Gap of a frustration-free condensate with 4 modes

N bosons with annihilators a, b, c, d have the Hamiltonian H/N, where H = B₁†B₁ + 3B₂†B₂ + 3B₃†B₃ + B₄†B₄ + B₅†B₅ and
B₁ = a² − bd
B₂ = ad − bc
B₃ = b² − c²
B₄ = b² − d²
B₅ = c² − cd
Bound the least nonzero level Δ as N → ∞.

All bounds are rounded outwards (lower ones down, upper ones up). The percentage width comes from the printed bounds.

H is a sum of positive terms hᵢⱼ, one for each pair of particles. On monomials in the creation operators it acts by differentiation, and is an integer matrix. Two particles: H = [[2,−1], [−2,1]] on a²,bd; H = [[3,−3], [−3,3]] on ad,bc; H = [[8,−6,0,−2], [−6,8,−1,0], [0,−2,1,0], [−2,0,0,2]] on b²,c²,cd,d²; and H = 0 on any other pair. So a pair term has norm at most 14.24.

Upper bounds. A condensate φ on which every B vanishes has zero energy. Move one boson to an eigenvector of the weighted sum of ∇B∇Bᵀ/|φ|². That state is an eigenstate of H/N up to an error of order 1/√N, so each nonzero eigenvalue x is at least Δ. For example, by amplitudes a:b:c:d,
1:1:1:1 has [[7,−5,−3,1], [−5,20,−9,−6], [−3,−9,16,−4], [1,−6,−4,9]]/4, x(16x³ − 208x² + 791x − 823) = 0, so Δ ≤ 1.7037.

Lower bounds. H² sums products of pair terms that coincide (≥ 0), share one particle (T) or are disjoint (R ≥ 0). If T + tR ≥ κH for n particles and some fixed t, averaging over the n-subsets of N particles gives T + tR(n − 3)/(N − 3) ≥ κH(N − 2)/(n − 2). For large N the left side is at most H², so Δ ≥ κ/(n − 2). For n = 3, κ is the least generalized eigenvalue away from the zero mode. On the classes of connected states on which H acts:
a³,a²b,abd,b²c,b²d,c³,c²d,cd²,d³: H = [[6,0,−1,0,0,0,0,0,0], [0,2,0,0,−2,0,0,0,0], [−6,0,4,−6,0,0,0,0,0], [0,0,−3,14,0,−18,0,−2,0], [0,−2,0,0,10,0,−6,0,−6], [0,0,0,−6,0,24,−2,0,0], [0,0,0,0,−6,−6,10,−2,0], [0,0,0,−2,0,0,−2,4,0], [0,0,0,0,−2,0,0,0,6]], T = [[24,0,−7,6,0,0,0,0,0], [0,2,0,0,−18,0,12,0,12], [−42,0,19,−72,0,108,0,12,0], [18,0,−36,186,0,−396,28,−16,0], [0,−18,0,0,42,36,−24,0,−36], [0,0,18,−132,12,390,−50,4,0], [0,12,0,28,−24,−150,44,−10,0], [0,0,6,−16,0,12,−10,10,0], [0,4,0,0,−12,0,0,0,24]], 5κ⁸ − 159κ⁷ + 1354κ⁶ − 485κ⁵ − 38913κ⁴ + 130814κ³ + 105936κ² − 989472κ + 1075968 = 0, κ = −4.657
the 11 states connected to a²c: 4κ¹⁰ − 114κ⁹ + 750κ⁸ + 1076κ⁷ − 17515κ⁶ + 1354κ⁵ + 109953κ⁴ + 58908κ³ − 52164κ² − 24912κ + 1728 = 0, κ = −3.442
That proves nothing.

Lower bounds on Δ as n grows. Knabe's version uses only the n-particle gap ε and the pair term's norm, and the other columns are κ/(n − 2):
n | largest matrix | gap ε of H ≥ | Knabe (ε − 14.24)/(n − 2) | t = 0 | t = 1 | t = 100 | seconds
3 | 11 | 0.294 | none | fails (≈ −4.7) | fails (≈ −4.7) | fails (≈ −4.7) | 0.01
4 | 35 | 0.6018 | none | fails (≈ −2.7) | fails (≈ −2.0) | fails (≈ −1.4) | 0.02
5 | 56 | 1.634 | none | fails (≈ −1.8) | fails (≈ −1.0) | 1.21 | 0.02
7 | 120 | 4.399 | none | fails (≈ −0.96) | fails (≈ −0.021) | 1.6944 | 0.05
10 | 286 | 10.63 | none | fails (≈ −0.40) | 0.786 | 1.6985 | 0.3

So 1.6985 ≤ Δ ≤ 1.7037, a width of 0.31% of the upper bound. A worst state (uncertified) at n = 10, t = 100 has mean composition 28:22:23:27%, against 25:25:25:25% for the best condensate above.